Choosing N-representability conditions beyond P, Q and G: some out-of-plane π and unpaired electrons of Mn(CO)₂⁺

Mn(CO)₂⁺, bent to 120°. It lies in the yz plane. Bond lengths in Å: C2–O3, C4–O5 1.15. We keep 8 electrons in 8 localized ROHF/def2-SVP orbitals of the quintet, and freeze the other 44. Filled in the mean field: 1 = πx(C2–O3), 2 = πx(C4–O5). Half filled: 3 = dxy(Mn), 4 = dxz(Mn), 5 = d(Mn), 6 = dyz(Mn). Empty: 7 = πx*(C2–O3), 8 = πx*(C4–O5).

H = Σ h_pq E_pq + ½ Σ (pq|rs)(E_pq E_rs − δ_qr E_ps), where E_pq = a_p†a_q + b_p†b_q, and a and b annihilate up and down electrons. Our bounds are for this finite model, defined by these rounded integrals, with h_pq = h_qp, (pq|rs) = (qp|rs) = (rs|pq) and all others zero. Repulsion integrals under 6 were replaced by their mean field. All energies are in millihartree.
h11 = −2459, h22 = −2459, h33 = −3687, h44 = −3731, h55 = −3715, h66 = −3574, h77 = −2183, h88 = −2183, h13 = −41, h14 = 24, h17 = −59, h23 = 41, h24 = 24, h28 = −59, h37 = 154, h38 = −154, h47 = −79, h48 = −79, h78 = −14
(11|11) = 630, (11|22) = 111, (11|33) = 198, (11|44) = 193, (11|55) = 192, (11|66) = 196, (11|77) = 531, (11|88) = 125, (22|22) = 630, (22|33) = 198, (22|44) = 193, (22|55) = 192, (22|66) = 196, (22|77) = 125, (22|88) = 531, (33|33) = 799, (33|44) = 753, (33|55) = 759, (33|66) = 724, (33|77) = 258, (33|88) = 258, (44|44) = 832, (44|55) = 789, (44|66) = 737, (44|77) = 251, (44|88) = 251, (55|55) = 823, (55|66) = 726, (55|77) = 250, (55|88) = 250, (66|66) = 768, (66|77) = 253, (66|88) = 253, (77|77) = 564, (77|88) = 143, (88|88) = 564
(17|17) = 147, (28|28) = 147, (34|34) = 31, (35|35) = 26, (36|36) = 29, (37|37) = 13, (38|38) = 13, (45|45) = 19, (46|46) = 30, (56|56) = 33
(11|13) = −22, (11|14) = 13, (11|17) = −106, (11|28) = 10, (11|37) = 33, (11|38) = 9, (11|47) = −19, (22|17) = 10, (22|23) = 22, (22|24) = 13, (22|28) = −106, (22|37) = −9, (22|38) = −33, (22|48) = −19, (33|13) = 16, (33|14) = −9, (33|17) = 37, (33|23) = −16, (33|24) = −9, (33|28) = 37, (33|37) = −70, (33|38) = 70, (33|47) = 36, (33|48) = 36, (33|78) = −6, (44|13) = 16, (44|14) = −10, (44|17) = 36, (44|23) = −16, (44|24) = −10, (44|28) = 36, (44|37) = −65, (44|38) = 65, (44|47) = 42, (44|48) = 42, (55|13) = 16, (55|14) = −9, (55|17) = 36, (55|23) = −16, (55|24) = −9, (55|28) = 36, (55|37) = −66, (55|38) = 66, (55|47) = 39, (55|48) = 39, (66|13) = 15, (66|14) = −9, (66|17) = 36, (66|23) = −15, (66|24) = −9, (66|28) = 36, (66|37) = −61, (66|38) = 61, (66|47) = 35, (66|48) = 35, (77|13) = −6, (77|17) = 16, (77|28) = 14, (77|34) = −7, (77|37) = 29, (77|38) = 14, (77|47) = −16, (77|48) = 6, (88|17) = 14, (88|23) = 6, (88|28) = 16, (88|34) = 7, (88|37) = −14, (88|38) = −29, (88|47) = 6, (88|48) = −16
(13|17) = 17, (14|17) = −10, (23|28) = −17, (24|28) = −10, (34|56) = −15, (35|46) = 11, (37|38) = −7, (37|47) = −7, (38|48) = 7

How cheaply can we bound the energy E of the lowest quintet to within 0.15? The variational 2-RDM (two-electron reduced density matrix) lower bound, or bootstrap, is a semidefinite program. Its unknowns are the one- and two-body moments (expectation values), and it minimizes ⟨H⟩ under conditions that the true state meets. The moments that it finds, the minimizer, need not be those of any state. They can be taken real, and averaged over spin rotations and the changes of orbitals' signs that leave H unchanged. For an open shell, averaging over rotations makes the program smaller but the bound weaker. We start with the sum rules ⟨N⟩ = 8, ⟨E_pq N⟩ = 8⟨E_pq⟩ and ⟨S²⟩ = 6, and with ⟨O†O⟩ ≥ 0 for every O that removes two electrons (the P condition), adds two (Q) or moves one (G). At each step we try further conditions, going on to larger ones, up to a limit, if none gains much. We shortlist them by their results, and from that list keep the cheapest that meets the target, or else the cheapest that gains at least two thirds as much as the best.

For orbital 1, say, α1 = a1†a1, β1 = b1†b1, α1′ = 1 − α1, n1 = E11, m1 = 2 − n1, q1 = n1 − 1, S1 is its spin, and z1, s1 and d1 project on zero, single and double occupation. A configuration lists the number of electrons in each orbital. The upper bound comes from a trial state, here the lowest quintet eigenvector, at −15449.815. Its main configurations, with their weights rounded down, are 22111100 94.8%, 02111120 2.2%, 20111102 2.2%, 12111110 0.19%, 21111101 0.19%, 02211110 0.05%. Numbers are computed in floating point unless they are called proved. Proved bounds are rounded outwards. Unproved energies and gains can be off by 1 in their last digit, as we round them so that they add up. Working uses the printed numbers, an expectation value given without working uses the unrounded moments, and a 0 may be a small number rounded.

Step 1. P, Q and G give −15453.542, which leaves a gap of 3.727. We show a few of the moments, rounded, in units of 10⁻⁴. We mostly pick ones that differ a lot from the trial state's, or that a test below depends on.
moment | meaning | trial state | minimizer
d8 | πx*(C4–O5) doubly occupied | 234 | 269
S3·S7 | spin correlation of dxy(Mn) and πx*(C2–O3) | 0 | −137
S3·S8 | spin correlation of dxy(Mn) and πx*(C4–O5) | 0 | −137
S4·S7 | spin correlation of dxz(Mn) and πx*(C2–O3) | 1 | −204
S4·S8 | spin correlation of dxz(Mn) and πx*(C4–O5) | 1 | −204
E73 | an electron from dxy(Mn) to πx*(C2–O3) | 117 | 202
E83 | an electron from dxy(Mn) to πx*(C4–O5) | −117 | −202
Against the trial state, the minimizer changes the terms of H that move no electrons by +13.31. Among the others, it saves most on moving an electron from dxy(Mn) to πx*(C2–O3) (−3.17), then an electron from dxy(Mn) to πx*(C4–O5) (−3.17), then a pair from πx(C2–O3) to πx*(C2–O3) (−2.38).

To find the numbered tests, we scan thousands of simple inequalities at the minimizer, and pick a few that it breaks, favouring short ones with a large estimated gain.

(1) The spin of dxz(Mn) can couple to πx*(C4–O5) only while that holds one electron, and S4·S8 is −¾ in a singlet and ¼ in a triplet. So S4·S8 ≥ −¾ s8.
⟨¾ s8 + S4·S8⟩ = ¾(51) + (−204) ≈ −166, which is impossible. The trial state gives 22.8.

(2) An odd number of electrons in dxz(Mn) leaves a net spin. With Y = q4 and T = S4 + 2 S7 + 2 S8, Y + 2Tz is odd, so its square is at least 1, and averaging over rotations gives 3Y² + 4T² ≥ 3.
⟨Y²⟩ = ⟨1 − s4⟩ = 10000 − 9967 = 33
⟨T²⟩ = ⟨¾ s4 + 3 s7 + 3 s8 + 4 S4·S7 + 4 S4·S8 + 8 S7·S8⟩ = ¾(9967) + 3(51) + 3(51) + 4(−204) + 4(−204) + 8(7) ≈ 6205
⟨3Y² + 4T² − 3⟩ = 3(33) + 4(6205) − 30000 = −5081, which is impossible. The trial state gives 728.

Erdahl's T1 condition is ⟨O†O + OO†⟩ ≥ 0 for any sum O of products of three annihilators. The three-body terms cancel. T2 is like T1, but for products of a creator followed by two annihilators. T2′ extends T2 by letting each of its two squares add its own single annihilators, on any of the same orbitals, to O. Braces limit O to some orbitals. Three sets in braces give the orbitals for each of O's three factors. Doublet or quartet limits O to that spin. We can ask that a few orbitals have a positive reduced density matrix, with only the electron numbers and spins that the other orbitals can complete. Its higher moments are new unknowns, shared with any other condition on those orbitals.
A condition's cost is its number of Lagrange multipliers: one for an equation or inequality, and r(r + 1)/2 for each spin block with r rows, which makes 6304 for P, Q and G. Its least eigenvalue is that of its matrix at the current minimizer, in the moments' units, with a row for each distinct product of operators. Its gain is the rise in the bound when we add it and solve again. A density matrix has a row for each allowed state. Higher moments are chosen to make the least eigenvalue as large as possible, even where kept conditions share them.
To search for good orbitals for a type of condition, we estimate the gains of many choices, solve with up to three of the most promising, and list the best. Other candidates may just take the orbitals of a numbered test. In all we solve with 10 conditions, and list 7.
condition | cost | least eigenvalue | gain
(1) alone | 1 | – | 0.182
quartet T2 on {3,4,7} | 45 | −136 | 0.404
density matrix of {4,7,8} | 103 | −8.9 | 0.532
density matrix of {3,4,7} | 103 | −9.8 | 0.721
(2) for every choice of orbitals | 168 | – | 0.724
T1 on {2,3,4,8} | 220 | −98 | 1.035
T2′ on {4,7}†{2}{2,3,4,8} | 321 | −83 | 0.516
We keep the density matrix of {3,4,7}, and the gap falls to 3.006.

Step 2.
moment | meaning | trial state | minimizer
S3·S8 | spin correlation of dxy(Mn) and πx*(C4–O5) | 0 | −167
S4·S8 | spin correlation of dxz(Mn) and πx*(C4–O5) | 1 | −237
E83 | an electron from dxy(Mn) to πx*(C4–O5) | −117 | −213
E71² | a pair from πx(C2–O3) to πx*(C2–O3) | −3017 | −3161
E83E48 | electrons from dxy(Mn) to πx*(C4–O5) and from πx*(C4–O5) to dxz(Mn) | 0 | 176

(3) The spin of πx*(C4–O5) can't pair fully with dxy(Mn) and dxz(Mn) at once. They have spin j ≤ 1, and its product with a spin ½ is at least −(j + 1)/2. So S8·(S3 + S4) ≥ −s8.
⟨s8 + S3·S8 + S4·S8⟩ = 47 + (−167) + (−237) = −357, which is impossible. The trial state gives 30.

(4) This tests the amplitude for moving an electron from dxy(Mn) to dxz(Mn) with the T2 operators u = b8†a3a8 and v = b8†a4a8, writing (u,v) for ⟨u†v + vu†⟩.
(u,u) = ⟨α3α8β8′ + α3′α8′β8⟩ = ⟨½ n8 − d8 + ⅔ S3·S8⟩ = ½(576) − 264 + ⅔(−167) ≈ −87, which is already impossible
(v,v) = ⟨α4α8β8′ + α4′α8′β8⟩ = ⟨½ n8 − d8 + ⅔ S4·S8⟩ = ½(576) − 264 + ⅔(−237) = −134, which is already impossible
(u,v) = ⟨a4†a3α8 − a4†a3β8⟩ = ⟨−⅙ E43n8 − ⅓ E83E48⟩ = −⅙(−156) − ⅓(176) ≈ −33
For O = u + v, (O,O) = −87 + (−134) + 2(−33) = −287, which is impossible. The trial state gives 28.5.

We solve with 13 conditions, and list 8.
condition | cost | least eigenvalue | gain
(3) alone | 1 | – | 0.392
quartet T2 on {3,4,8} | 45 | −154 | 0.537
quartet T1 on {2,3,4,7,8} | 55 | −87 | 0.632
density matrix of {3,4,8} | 103 | −12 | 0.897
(4) for every choice of orbitals | 168 | – | 0.536
T1 on {2,3,4,8} | 220 | −126 | 1.226
T2′ on {3,4,5,8}†{8}{3,4} | 336 | −153 | 0.761
T1 on {3,4}{7,8}{2,3,4,6} | 355 | −136 | 1.286
The last addition has raised the gain of T1 on {2,3,4,8} from 1.035 to 1.226. We keep the density matrix of {3,4,8}, and the gap falls to 2.109.

Step 3.
moment | meaning | trial state | minimizer
q3n7 | excess electrons in dxy(Mn) times electrons in πx*(C2–O3) | 5 | −32
S6·S7 | spin correlation of dyz(Mn) and πx*(C2–O3) | 2 | 84
S6·S8 | spin correlation of dyz(Mn) and πx*(C4–O5) | 2 | 84
E71² | a pair from πx(C2–O3) to πx*(C2–O3) | −3017 | −3132
E87q3 | an electron from πx*(C2–O3) to πx*(C4–O5), times excess electrons in dxy(Mn) | 1 | 96

(5) This tests the amplitude for moving an electron from πx*(C2–O3) to πx*(C4–O5) with the T1 operators u = a3b3a7 and v = a3b3a8.
(u,u) = ⟨α3β3α7 + α3′β3′α7′⟩ = ⟨½ − ½ q3 − ½ s3 + ½ q3n7⟩ = 5000 − ½(2) − ½(9931) + ½(−32) = 17.5
(v,v) = ⟨α3β3α8 + α3′β3′α8′⟩ = ⟨½ − ½ q3 − ½ s3 + ½ q3n8⟩ = 5000 − ½(2) − ½(9931) + ½(−32) = 17.5
(u,v) = ⟨−a8†a7 + a8†a7α3 + a8†a7β3⟩ = ⟨½ E87q3⟩ = ½(96) = 48
For O = u − v, (O,O) = 17.5 + 17.5 − 2(48) = −61, which is impossible. The trial state gives 7.

We solve with 10 conditions, and list 6.
condition | cost | least eigenvalue | gain
quartet T2 on {1,3,7} | 45 | −31 | 0.086
quartet T1 on {1,3,4,7,8} | 55 | −44 | 0.130
density matrix of {3,7,8} | 103 | −5.2 | 0.123
(5) for every choice of orbitals | 168 | – | 0.064
T1 on {2}{3,7,8}{2,3,4,7,8} | 192 | −65 | 0.702
T2′ on {3,7,8}†{2}{2,3,8} | 297 | −36 | 0.233
We keep T1 on {2}{3,7,8}{2,3,4,7,8}, and the gap falls to 1.407.

Step 4.
moment | meaning | trial state | minimizer
S1·S3 | spin correlation of πx(C2–O3) and dxy(Mn) | 0 | −62
S1·S4 | spin correlation of πx(C2–O3) and dxz(Mn) | 0 | −52
S6·S8 | spin correlation of dyz(Mn) and πx*(C4–O5) | 2 | 54
E71² | a pair from πx(C2–O3) to πx*(C2–O3) | −3017 | −3094
E82² | a pair from πx(C4–O5) to πx*(C4–O5) | −3017 | −3091
Against the trial state, the minimizer changes the terms of H that move no electrons by +4.63. Among the others, it saves most on moving a pair from πx(C2–O3) to πx*(C2–O3) (−1.12), then a pair from πx(C4–O5) to πx*(C4–O5) (−1.09), then an electron from dxy(Mn) to πx*(C2–O3) (−0.91).

(6) W = 3 S1·S3 + 2 S1·S4 vanishes unless πx(C2–O3) has an unpaired electron. If only orbital 3 has one too, W ≥ −9/4, and if only 4 has, W ≥ −3/2. If both have, W is 5/4 in the quartet and −5/4 ± ½√7 in the doublets. So, rounding down, W ≥ −(21/8) s1.
⟨(21/8) s1 + 3 S1·S3 + 2 S1·S4⟩ = (21/8)(26) + 3(−62) + 2(−52) ≈ −222, which is impossible. The trial state gives 57.

We solve with 9 conditions, and list 5.
condition | cost | least eigenvalue | gain
density matrix of {1,3,4} | 103 | −3.1 | 0.035
density matrix of {1,3,7} | 103 | −2.6 | 0.190
T1 on {1,3,4,7} | 220 | −30 | 0.277
T2′ on {3,7,8}†{7}{1,4,7} | 346 | −40 | 0.218
T1 on {1,4}{4,7}{2,3,4,8} | 380 | −84 | 0.441
We keep T1 on {1,4}{4,7}{2,3,4,8}, and the gap falls to 0.966.

Step 5.
moment | meaning | trial state | minimizer
m1n8 | holes in πx(C2–O3) times electrons in πx*(C4–O5) | 24 | 116
m2n8 | holes in πx(C4–O5) times electrons in πx*(C4–O5) | 971 | 1001
n7n8 | electrons in πx*(C2–O3) times electrons in πx*(C4–O5) | 24 | 142
E73 | an electron from dxy(Mn) to πx*(C2–O3) | 117 | 164
E71² | a pair from πx(C2–O3) to πx*(C2–O3) | −3017 | −3081

(7) An odd number of electrons in πx(C4–O5), πx*(C2–O3) and πx*(C4–O5) leaves a net spin. With Y = m2 + n7 − n8 − 1 and T = S2 + S7 + S8, Y + 2Tz is odd, so 3Y² + 4T² ≥ 3.
⟨Y²⟩ = ⟨1 − m2 − n7 + 3 n8 + 2 z2 + 2 d7 + 2 d8 + 2 m2n7 − 2 m2n8 − 2 n7n8⟩ = 10000 − 521 − 534 + 3(518) + 2(249) + 2(247) + 2(241) + 2(106) − 2(1001) − 2(142) = 9899
⟨T²⟩ = ⟨¾ s2 + ¾ s7 + ¾ s8 + 2 S2·S7 + 2 S2·S8 + 2 S7·S8⟩ = ¾(23) + ¾(39) + ¾(37) + 2(0) + 2(−16) + 2(−7) = 28.25
⟨3Y² + 4T² − 3⟩ = 3(9899) + 4(28.25) − 30000 = −190, which is impossible. The trial state gives 11.4.

We solve with 15 conditions, and list 8.
condition | cost | least eigenvalue | gain
(7) alone | 1 | – | 0.031
quartet T2 on {2,7,8} | 45 | −10 | 0.039
T1 on {1}{1,3,7}{1,4,7} | 61 | −16 | 0.148
density matrix of {1,3,7} | 103 | −1.4 | 0.129
T1 on {1,3,4,7} | 220 | −27 | 0.157
T2 on {3,4,7,8}†{1,4,7}{1,4,7} | 744 | −29 | 0.157
density matrix of {1,3,7,8} | 813 | −1.0 | 0.350
T1 on {1,3,6,7,8} | 875 | −30 | 0.168
We keep the density matrix of {1,3,7,8}, and the gap falls to 0.616.

Step 6.
moment | meaning | trial state | minimizer
m1n8 | holes in πx(C2–O3) times electrons in πx*(C4–O5) | 24 | 50
m2n8 | holes in πx(C4–O5) times electrons in πx*(C4–O5) | 971 | 990
S1·S5 | spin correlation of πx(C2–O3) and d(Mn) | 0 | 51
S1·S6 | spin correlation of πx(C2–O3) and dyz(Mn) | 0 | 53
E71² | a pair from πx(C2–O3) to πx*(C2–O3) | −3017 | −3058

(8) This tests a diagonal element of T1 on πx(C2–O3), πx(C4–O5) and πx*(C4–O5), with u = b1a2a8.
(u,u) = ⟨β1α2α8 + β1′α2′α8′⟩ = ⟨½ n8 + ¼ m1m2 − ¼ m1n8 − ¼ m2n8 − ⅓ S1·S2 − ⅓ S1·S8 + ⅓ S2·S8⟩ = ½(510) + ¼(18) − ¼(50) − ¼(990) − ⅓(0) − ⅓(0) + ⅓(−16) ≈ −5.8, which is impossible. The trial state gives 0.5.

A triangle inequality says that the probabilities of an occupation pattern on three spin orbitals and of its opposite have a nonnegative sum.
We solve with 26 conditions, and list 12. From a long list like this one we also drop some at random, but never the best of all.
condition | cost | least eigenvalue | gain
(8) alone | 1 | – | 0.042
T1 on {2}{1,3}{7,8} | 46 | −8.7 | 0.086
density matrix of {1,2,8} | 103 | −0.42 | 0.053
T2′ on {3,4,7}†{2}{7,8} | 274 | −8.3 | 0.079
density matrix of {1,4,7,8} | 813 | −0.39 | 0.179
T1 on {1,2,4,7,8} | 875 | −23 | 0.144
T1 on {1,3,6,7,8} | 875 | −62 | 0.011
quartet T2 on {3,4,7}†{1,3,4,7,8}{2,3,4,7,8} | 1035 | −9.4 | 0.072
all triangle inequalities | 1120 | −24 | 0.046
T2′ on {1,3,4,7}†{2,8}{2,3,4} | 1806 | −19 | 0.121
T1 on {1,2,4,5,7,8} | 2695 | −60 | 0.157
T1 on {1,4,5,6}{2,4,5,6}{3,5,6,7,8} | 5533 | −82 | 0.250
The last addition has cut the gain of T1 on {1,3,6,7,8} from 0.168 to 0.011. We keep the density matrix of {1,4,7,8}, and the gap falls to 0.437.

Step 7.
moment | meaning | trial state | minimizer
m2n8 | holes in πx(C4–O5) times electrons in πx*(C4–O5) | 971 | 986
n7n8 | electrons in πx*(C2–O3) times electrons in πx*(C4–O5) | 24 | 42
S1·S5 | spin correlation of πx(C2–O3) and d(Mn) | 0 | 58
S1·S6 | spin correlation of πx(C2–O3) and dyz(Mn) | 0 | 57
E71² | a pair from πx(C2–O3) to πx*(C2–O3) | −3017 | −3045
Against the trial state, the minimizer changes the terms of H that move no electrons by +1.47. Among the others, it saves most on moving a pair from πx(C2–O3) to πx*(C2–O3) (−0.40), then an electron from dxy(Mn) to πx*(C2–O3) (−0.26), then an electron from dxz(Mn) to πx*(C2–O3) (−0.23).

(9) This tests a diagonal element of T2 on πx(C4–O5), πx*(C2–O3) and πx*(C4–O5), with u = a7†a2a8.
(u,u) = ⟨α2α7′α8 + α2′α7α8′⟩ = ⟨½ n8 + ¼ m2n7 − ¼ m2n8 − ¼ n7n8 − ⅓ S2·S7 + ⅓ S2·S8 − ⅓ S7·S8⟩ = ½(507) + ¼(15) − ¼(986) − ¼(42) − ⅓(0) + ⅓(−15) − ⅓(0) = −4.75, which is impossible. The trial state gives 0.5.

We solve with 8 conditions, and list 6.
condition | cost | least eigenvalue | gain
T1 on {2}{8}{1,3,4,5,6,7} | 99 | −12 | 0.090
(9) for every choice of orbitals | 168 | – | 0.027
T2′ on {1,3,4,7}†{2}{8} | 220 | −8.2 | 0.111
T2 on {2,7,8} | 423 | −5.3 | 0.035
quartet T2 on {2,3,4,6,7,8} | 4095 | −18 | 0.078
T1 on {1,4,5,6}{2,4,5,6}{3,5,6,7,8} | 5533 | −79 | 0.213
We keep T1 on {1,4,5,6}{2,4,5,6}{3,5,6,7,8}, and the gap falls to 0.224.

Step 8. The unit is now 10⁻⁵.
moment | meaning | trial state | minimizer
s4 | dxz(Mn) singly occupied | 99954 | 99898
s5 | d(Mn) singly occupied | 100000 | 99963
S1·S5 | spin correlation of πx(C2–O3) and d(Mn) | 4 | 29
E73 | an electron from dxy(Mn) to πx*(C2–O3) | 1166 | 1348
E74 | an electron from dxz(Mn) to πx*(C2–O3) | −525 | −761

(10) While d(Mn) holds one electron, the other orbitals have spin 3/2 or 5/2, to make 2 in all. Then S5·S = ½(S² + S5² − (S − S5)²) is 3/2 or −1. So S5·S ≤ (3/2) s5.
⟨S5·S⟩ = ⟨¾ s5 + S1·S5 + S2·S5 + S3·S5 + S4·S5 + S5·S6 + S5·S7 + S5·S8⟩ = ¾(99963) + 29 + 23 + 24955 + 24967 + 24986 + 26 + 23 ≈ 149981
⟨(3/2) s5 − S5·S⟩ = (3/2)(99963) − 149981 = −36.5, which is impossible. The trial state gives 0.

Three-positivity is ⟨O†O⟩ ≥ 0 for every O with terms of degree one and three, with the three-body moments as new unknowns.
We solve with 18 conditions, and list 12.
condition | cost | least eigenvalue | gain
(10) alone | 1 | – | 0.016
(10) for every choice of orbitals | 8 | – | 0.030
T2′ on {1,3,4,7}†{2}{8} | 220 | −32 | 0.008
T2′ on {3,4,7}†{2}{1,3,7,8} | 744 | −52 | 0.023
density matrix of {3,4,7,8} | 813 | −3.2 | 0.068
quartet T1 | 1596 | −23 | 0.006
three-positivity on {3,4,7,8} | 5732 | −60 | 0.047
T1 on {1,2,3,4,5,7,8} | 6958 | −119 | 0.059
all of T1 | 15792 | −125 | 0.069
three-positivity on {1,3,4,7,8} | 21330 | −112 | 0.135
T2′ on {1,2,3,4,7,8} | 30201 | −225 | 0.191
T2 on {1,2,4,5,7,8}†{1,4,7,8}{1,2,3,5,7,8} | 33381 | −127 | 0.083
We keep three-positivity on {1,3,4,7,8}, and the gap falls to 0.089.

These eight additions cost 29267, and meet the target. Leaving out each addition in turn would lose 0.000, 0.001, 0.184, 0.030, 0.002, 0.001, 0.142 and 0.135. So the density matrix of {1,4,7,8}, the costliest that the target can spare, could now be dropped, which would save 813 and leave a gap of 0.090. For comparison, P, Q and G would leave 0.408 with all of T1 at a cost of 15792, or 0.025 with all of T2′ at a cost of 164856.

For the member of the multiplet with Sz = S, which S₊ annihilates, instead of the average over rotations, P, Q and G alone would cost 18200 and leave an energy gap of 0.068.

For the conditions that we kept, the Lagrange multipliers write H as a constant plus terms with nonnegative expectation values (a sum-of-squares certificate, too long to print). Rounding them and the trial state, checking in exact arithmetic and rounding the result outwards proves −15449.905 ≤ E ≤ −15449.814.
Evaluating the certificate in the trial state shows where the remaining gap is, rounded so as to add up: 0.001 in P, 0.005 in Q, 0.023 in G, 0.005 in T1 on {2}{3,7,8}{2,3,4,7,8}, 0.004 in T1 on {1,4}{4,7}{2,3,4,8}, 0.001 in the density matrix of {1,3,7,8}, 0.001 in the density matrix of {1,4,7,8}, 0.020 in T1 on {1,4,5,6}{2,4,5,6}{3,5,6,7,8} and 0.029 in three-positivity on {1,3,4,7,8}. The other conditions have under 0.001 each.